Weighted cluster bounds for the Hubbard model on a chain with triangles, pentagons and four sites per cell at n = 1

Spin-½ electrons move on an infinite one-dimensional lattice with sites A, B, C and D in each cell. Each cell's bonds, with the far end's cell offset in brackets, are of four types:
  α: A–C, B–D
  β: A–D, B–C
  γ: C–D
  δ: A–C(1), B–D(1)
Coordination numbers are 3 for A and B, and 4 for C and D.

  H = −Σ_bonds t T_ij + Σ_sites U d_i,

with T_ij = Σ_σ (c†_iσ c_jσ + h.c.), n_i = n_i↑ + n_i↓ and d_i = n_i↑ n_i↓. Here t = 1 and U = 8. There is n = 1 electron per site, and e is the ground-state energy per site. How well do clusters of 2 to 8 sites, and stars, bound e from below?

Bounds are rounded outwards (lower ones down, upper ones up), and levels are rounded down unless marked “about”. Unless stated otherwise, gaps and percentages come from the printed numbers.

Single bonds. Sharing each site's terms equally among its bonds writes H − μ Σ n_i, with μ = 4, as a sum of two-site operators h.
  α, 2 per cell (1 = A, 2 = C): h = −T_12 + (8/3) d_1 + 2 d_2 − (4/3) n_1 − n_2. With N = 0 to 4 electrons the lowest levels are 0, −7/6 − (1/6)√37 ≥ −2.1805, −7/6 − (1/6)√193 ≥ −3.4821, −7/6 − (1/6)√37 ≥ −2.1805 and 0.
  β, 2 per cell (1 = A, 2 = D): the same h as α.
  γ, 1 per cell (1 = C, 2 = D): h = −T_12 + 2(d_1 + d_2) − (n_1 + n_2). The levels are 0, −2, −1 − √5 ≥ −3.2361, −2 and 0.
  δ, 2 per cell (1 = A, 2 = C): the same h as α.
A cell has ⟨Σ n_i⟩ = 4, so e ≥ [2 × (−3.4821) + 2 × (−3.4821) − 3.2361 + 2 × (−3.4821) + 4 × 4]/4 ≥ −2.0322.

Stars. Give each site its own terms, with μ = 4, and half of each of its bonds. Its neighbours then enter through a single orbital 2, with hopping ½√(Σt²).
  A and B: Σt² = 3 × 1², so h = −√0.75 T_12 + 8 d_1 − 4 n_1, with lowest levels 0, −2 − 0.5√19 ≥ −4.1795, −2 − √7 ≥ −4.6458, −2 − 0.5√19 ≥ −4.1795 and 0 for N = 0 to 4.
  C and D: Σt² = 4 × 1², so h = −T_12 + 8 d_1 − 4 n_1, with lowest levels 0, −2 − √5 ≥ −4.2361, −2 − 2√2 ≥ −4.8285, −2 − √5 ≥ −4.2361 and 0 for N = 0 to 4.
So e ≥ [2 × (−4.6458) + 2 × (−4.8285) + 4 × 4]/4 ≥ −0.7372.

Upper bounds come from trial states. Uncorrelated sites, filled at random so as to minimize just the on-site terms, have energy 0. A Hartree–Fock state (local spins up to 0.45, hardly any net spin) gives e ≤ −0.3654. Matrix-product states of bond dimension 16, 40 and 100 give e ≤ −0.4366, −0.4477 and −0.4493. A gap is the distance from a lower bound to −0.4493, relative to the energy 0.4493 gained over the uncorrelated sites.

Anderson's clusters. Averaging a ground state over the lattice's symmetries keeps its energy and gives equivalent terms equal means. The equivalent sites are A ~ B and C ~ D. So if a cluster operator h has the same total coefficient, for each type of term, as one cell of H − μ Σ n_i, then 4e − 4μ = ⟨h⟩, which is at least the lowest level λ of h over all sectors of particle number and Sᶻ. Each bound has its own best μ, and a cluster's means refer to a mixture of the lowest states of h with the right density. Several clusters (I, II, …) may share h, and then their λ add. In equal sharing, each of them counts once for every symmetric copy that it has per cell. The table gives the lower bound on e when each total is shared equally, and when the shares are optimized. Sites are named by position, so B1 is site B of cell 1.
row | sites | shape | bonds | largest sector | equal weights | optimized | gap | seconds
(a) | A0 C0 D0; A0 C1 D1 | triangle; path | 1α 1β 1γ; 1γ 1δ | 9 | −1.2740 | −1.1175 | 149% | 0.2
(b) | A0 C0 D0; A0 C0 C1 | triangle; path | 1α 1β 1γ; 1α 1δ | 9 | −1.1431 | −0.9891 | 120% | 0.2
(c) | A0 A1 C1 D1 | triangle, one dangling site | 1α 1β 1γ 1δ | 36 | −0.9934 | −0.9445 | 110% | <0.1
(d) | A0 C0 D0 C1 | triangle, one dangling site | 1α 1β 1γ 1δ | 36 | −0.7154 | −0.7060 | 57% | <0.1
(e) | A0 B0 C0 D0 C1 | two triangles, one dangling site | 2α 2β 1γ 1δ | 100 | −0.7802 | −0.6537 | 45% | 0.2
(f) | A0 A1 B1 C1 D1 | two triangles, one dangling site | 2α 2β 1γ 1δ | 100 | −0.7869 | −0.6233 | 39% | 0.2
(g) | A0 B0 C0 D0 C1 D1 | two triangles, two 5-rings | 2α 2β 2γ 2δ | 400 | −0.5938 | −0.5892 | 31% | 0.4
(h) | A0 B0 A1 B1 C1 D1 | two triangles, two dangling sites | 2α 2β 1γ 2δ | 400 | −0.6091 | −0.6051 | 35% | 0.3
(i) | A0 B0 C0 D0 A1 C1 D1 | three triangles, two 5-rings | 3α 3β 2γ 2δ | 1225 | −0.6225 | −0.5593 | 24% | 2
(j) | A0 B0 A1 B1 C1 D1 C2 | two triangles, three dangling sites | 2α 2β 1γ 3δ | 1225 | −0.6441 | −0.5311 | 18% | 2
(k) | A0 B0 C0 D0 A1 B1 C1 D1 | four triangles, two 5-rings | 4α 4β 2γ 2δ | 4900 | −0.6305 | −0.5150 | 15% | 10
With equal weights (e), (f), (i), (j) and (k) each lose to some smaller cluster. Optimized, (g) with 6 sites beats every equal-weight row. At equal size, optimized (j) beats (i) despite having fewer bonds.

Number the sites as listed, from 1. Row (a) has bonds α 12, β 13, γ 23 in I and γ 23, δ 12 in II. Its optimized weights, at μ = 4.45, round to
  h on I = −2 T_12 − 2 T_13 − T_23 + 16.45 d_1 + 1.47 d_2 + 1.47 d_3 − 10.23 n_1 − 1.74 n_2 − 1.74 n_3.
  h on II = −2 T_12 − 0.45 d_1 + 13.06 d_2 + 1.33 n_1 − 5.42 n_2.
With 0, 1, 2, … electrons the lowest levels are about 0.00, −11.18, −15.78, −16.239, −15.93, −15.20, −8.03 on I; 0.00, −5.97, −6.030, −6.030, −6.030, −3.76, 4.43 on II. The proved minima give e ≥ [−16.2393 − 6.0305 + 4.45 × 4]/4 ≥ −1.1175.

Row (f) has bonds α 24 35, β 25 34, γ 45, δ 14. Its optimized weights, at μ = 3.89, round to
  h = −1.61 T_24 − 0.39 T_35 − 0.39 T_25 − 1.61 T_34 − T_45 − 2 T_14 + 7.16 d_1 + 4.42 d_2 + 4.42 d_3 + 16.02 d_4 − 0.02 d_5 − 2.49 n_1 − 2.65 n_2 − 2.64 n_3 − 7.64 n_4 − 0.14 n_5.
The levels are about 0.00, −9.19, −13.79, −16.09, −18.052, −18.053, −18.057, −16.57, −14.41, −8.98, 0.88. The proved minimum gives e ≥ [−18.0571 + 3.89 × 4]/4 ≥ −0.6243. A separate certificate, not shown, has less rounded coefficients, and its own minimum over all particle numbers gives −0.6233.

Row (g) has bonds α 13 24, β 14 23, γ 34 56, δ 15 26. Its optimized weights, at μ = 4.22, round to
  h = −2(T_13 + T_24)/2 − 2(T_14 + T_23)/2 − 0.6 T_34 − 0.4 T_56 − 2(T_15 + T_26)/2 + 16(d_1 + d_2)/2 + 9.39(d_3 + d_4)/2 + 6.61(d_5 + d_6)/2 − 8.44(n_1 + n_2)/2 − 4.65(n_3 + n_4)/2 − 3.79(n_5 + n_6)/2.
The levels are about 0.00, −5.86, −11.04, −14.21, −16.42, −18.22, −19.237, −18.60, −16.79, −14.19, −11.50, −6.95, −1.76. The proved minimum gives e ≥ [−19.2366 + 4.22 × 4]/4 ≥ −0.5892.

Row (j) has bonds α 35 46, β 36 45, γ 56, δ 15 26 37. In its certificate, at μ = 3.87, h is the sum over rows of the coefficient times the average of the operators.
operators | equal share | mean at equal shares (uncertified) | optimized coefficient, rounded
T_ij on α bonds, total −2:
  T_35 | 1/2 | 0.63 | −1.34
  T_46 | 1/2 | 0.76 | −0.66
T_ij on β bonds, total −2:
  T_36 | 1/2 | 0.63 | −1.34
  T_45 | 1/2 | 0.76 | −0.66
T_ij on δ bonds, total −2:
  T_15 | 1/3 | 0.77 | −0.59
  T_26 | 1/3 | 0.77 | −0.6
  T_37 | 1/3 | 0.80 | −0.81
d_i on A and B, total 16:
  d_1 | 1/4 | 0.04 | 0.98
  d_2 | 1/4 | 0.04 | 0.98
  d_3 | 1/4 | 0.07 | 12.48
  d_4 | 1/4 | 0.06 | 1.56
d_i on C and D, total 16:
  d_5 | 1/3 | 0.09 | 7.91
  d_6 | 1/3 | 0.09 | 7.91
  d_7 | 1/3 | 0.03 | 0.18
n_i on A and B, total −7.74:
  n_1 | 1/4 | 1.02 | −0.26
  n_2 | 1/4 | 1.02 | −0.27
  n_3 | 1/4 | 0.98 | −6.37
  n_4 | 1/4 | 0.97 | −0.84
n_i on C and D, total −7.74:
  n_5 | 1/3 | 1.00 | −3.87
  n_6 | 1/3 | 1.00 | −3.87
  n_7 | 1/3 | 0.99 | 0
The terms that leave no choice add −T_56.
The levels are about 0.00, −7.77, −13.39, −15.74, −16.81, −17.13, −17.44, −17.604, −17.26, −16.68, −15.89, −14.76, −11.21, −6.09, 1.04. The proved minimum gives e ≥ [−17.6044 + 3.87 × 4]/4 = −0.5311. Equal weights let ⟨T_45⟩ exceed ⟨T_36⟩ by 0.13, and the optimum brings both to about 0.54.

Reweighting (j) gains 0.1130, or 58% of its gap at equal weights. By the unrounded bounds of separate runs, reweighting only d_i gives 17% of that gain, only n_i gives 5% and only T_ij gives 2%. Reweighting all but d_i gives 6%, all but n_i gives 23% and all but T_ij gives 83%.

The gap 0.0818 of (j) splits among the terms of H by the difference of their uncertified means:
term | coefficient per site | mean in the bound | in the best trial state | part of the gap
T_ij on α bonds | −0.5 | 0.5384 | 0.5237 | 0.0074
T_ij on β bonds | −0.5 | 0.5384 | 0.5237 | 0.0074
T_ij on γ bonds | −0.25 | 0.2877 | 0.1005 | 0.0468
T_ij on δ bonds | −0.5 | 0.8932 | 0.6559 | 0.1187
d_i on A and B | 4 | 0.0601 | 0.0499 | −0.0408
d_i on C and D | 4 | 0.0714 | 0.0570 | −0.0576
These approximate parts add up to 0.0819.

Result: −0.5150 ≤ e ≤ −0.4493, a gap of 15%. The lower bound comes from row (k), by a separate certificate that is not shown. The best mean-field energy found, −0.3654, is too high by 0.0839 to 0.1496.